How much frustration a ferromagnet on the simplex-decorated NbO net survives, J = (−1, J₂, −1)

Spins 1/2 sit on the infinite NbO net with every site replaced by a fully connected group of sites, one for each of its bonds. Its 3D cell has twelve sites (A1 to A12), and A7(−1,−1,0) is A7 shifted by (−1,−1,0) cells. Each cell's 24 bonds form three symmetry classes:
class 1, J₁ = −1: A1–A3, A1–A4, A2–A3, A2–A4, A5–A6, A5–A8, A6–A7, A7–A8, A9–A10, A9–A12, A10–A11, A11–A12 (making squares)
class 2, J₂ > 0: A1–A2, A3–A4, A5–A7, A6–A8, A9–A11, A10–A12 (making dimers)
class 3, J₃ = −1: A1–A7(−1,−1,0), A2–A5, A3–A9, A4–A11(−1,0,−1), A6–A10(0,1,0), A8–A12(0,0,−1) (making dimers)
H = Σ J Sᵢ·Sⱼ counts each bond once, with ħ = 1. Bound J₂*, the largest J₂ at which the fully polarized state is a ground state.

Bounds are rounded outwards (lower ones down, upper ones up). Gaps and percentages come from the printed bounds.

Let p₁, p₂, p₃ average the singlet projector Π = 1/4 − S·S by class. A cell's energy exceeds the polarized state's by 12p₁ − 6J₂p₂ + 6p₃. Three spins obey aΠ₁₂ + bΠ₂₃ ≥ Π₁₃/(1/a + 1/b) for a, b > 0, like conductances in series. The path A1–A4–A2 spans a class-2 bond. Sharing each ferromagnetic coupling among that path's symmetry copies gives 1 to each of its two class-1 bonds. So J₂* ≥ 1/(2 × 1) = 1/2.

To test a magnon, tilt the spins by small angles proportional to u = 0, 0, −1, 1, 0, 0, 0, 0, −1, 0, 1, 0 on A1, A2, A3, A4, A5, A6, A7, A8, A9, A10, A11, A12 in every cell. A bond's Π is then proportional to (Δu)², and by class Σ(Δu)² is 8 × 1² = 8, 2 × 2² = 8 and 0. So J₂* ≤ 8/8 = 1.

Each of these optimized states lies below the polarized one for J₂ over its entry, by interval arithmetic.
state | J₂* ≤
two magnons over 3000 nearby relative positions, with Bloch phases (0°, 0°, 0°) per cell | 0.782
three magnons over 9000 nearby relative positions, with Bloch phases (180°, 180°, 180°) per cell | 0.801
four magnons over 12000 nearby relative positions, with Bloch phases (0°, 0°, 0°) per cell | 0.745
one 16-site and one 8-site cluster, repeated by (1,1,0) (1,0,1) (0,1,1), with p₂ = 0.95 | 0.714
one 16-site and one 8-site cluster joined by six 4-site gates, repeated by (1,1,0) (1,0,1) (0,1,1), with p₂ = 0.92 | 0.695

Spread the coefficients of 12p₁ − 6J₂p₂ + 6p₃ over a cluster to make an operator W, perhaps with added terms whose weights cancel over equivalent places. If W ≥ 0, then summing its symmetry copies shows that no state lies below the polarized one, so J₂* ≥ J₂. Here are six of 42 clusters tried with tuned weights, each the best trade-off of bound and simplicity in its size range, except V, picked as a weaker contrast:
I, a class-1 bond with its four neighbours: A1, A3, A2, A4, A9, A7(−1,−1,0)
II, a tetrahedron with its four neighbours: A1, A2, A3, A4, A5, A9, A7(−1,−1,0), A11(−1,0,−1)
III, a class-3 bond with its six neighbours and two further sites: A1, A7(−1,−1,0), A2, A5(−1,−1,0), A5, A2(−1,−1,0), A3, A4, A6(−1,−1,0), A8(−1,−1,0)
IV, A1 with its four neighbours and seven further sites: A1, A7(−1,−1,0), A2, A5(−1,−1,0), A5, A3, A4, A2(−1,−1,0), A6(−1,−1,0), A8(−1,−1,0), A9, A11(−1,0,−1)
V, a class-3 bond with its six neighbours and four further sites: A1, A7(−1,−1,0), A2, A5(−1,−1,0), A3, A4, A6(−1,−1,0), A8(−1,−1,0), A9, A10(−1,0,0), A11(−1,0,−1), A12(−1,−1,−1)
VI, a class-3 bond with its six neighbours and six further sites: A1, A7(−1,−1,0), A2, A5(−1,−1,0), A5, A2(−1,−1,0), A3, A4, A6(−1,−1,0), A8(−1,−1,0), A9, A10(−1,0,0), A11(−1,0,−1), A12(−1,−1,−1)
The table has the best J₂ at which a search by Newton's method certified each, to 0.001, with the number of free weights in brackets.
cluster | sites | equal weights | tuned weights | added pair terms | added four-site terms | gap relative to 0.695 | seconds
I | 6 | 0.590 | 0.590 (2) | 0.592 (3) | 0.595 (9) | 14% | 0.4
II | 8 | 0.595 | none free | none free | none free | 14% | 0.4
III | 10 | 0.584 | 0.617 (3) | 0.619 (5) | 0.622 (15) | 11% | 3
IV | 12 | 0.576 | 0.623 (9) | 0.630 (24) | not run | 9.4% | 12
V | 12 | 0.586 | 0.596 (3) | 0.597 (6) | not run | 14% | 5
VI | 14 | 0.611 | 0.627 (4) | 0.633 (11) | not run | 8.9% | 21

At J₂ = 0.62, number the sites of IV from 1 to 12 and share out these weights evenly:
Π, class 1, total 12: 3.5 over 1–6, 1–7; 3 over 2–9, 2–10; 3 over 3–6, 3–7; 2.5 over 4–9, 4–10
Π, class 2, total −3.72: −1.42 over 1–3; −1.3 over 2–4; −0.6 over 6–7; −0.4 over 9–10
Π, class 3, total 6: 3.4 over 1–2; 0.9 over 3–5; 0.9 over 4–8; 0.8 over 6–11, 7–12
Interval Cholesky factorization proves W ≥ 0.0084 outside the polarized multiplet, where it vanishes, so J₂* ≥ 0.62. The table's 0.623 comes from a separate certificate at that J₂, with the weights tuned to seven decimals.

The best lower bound is the table's entry for VI with added pair terms, whose certificate isn't printed. So 0.633 ≤ J₂* ≤ 0.695. Cluster VI closes 68% of the distance from 0.5 to 0.695. The softest single magnon found would put the threshold at 1.000, which the state of one 16-site and one 8-site cluster joined by six 4-site gates proves too high by at least 0.305.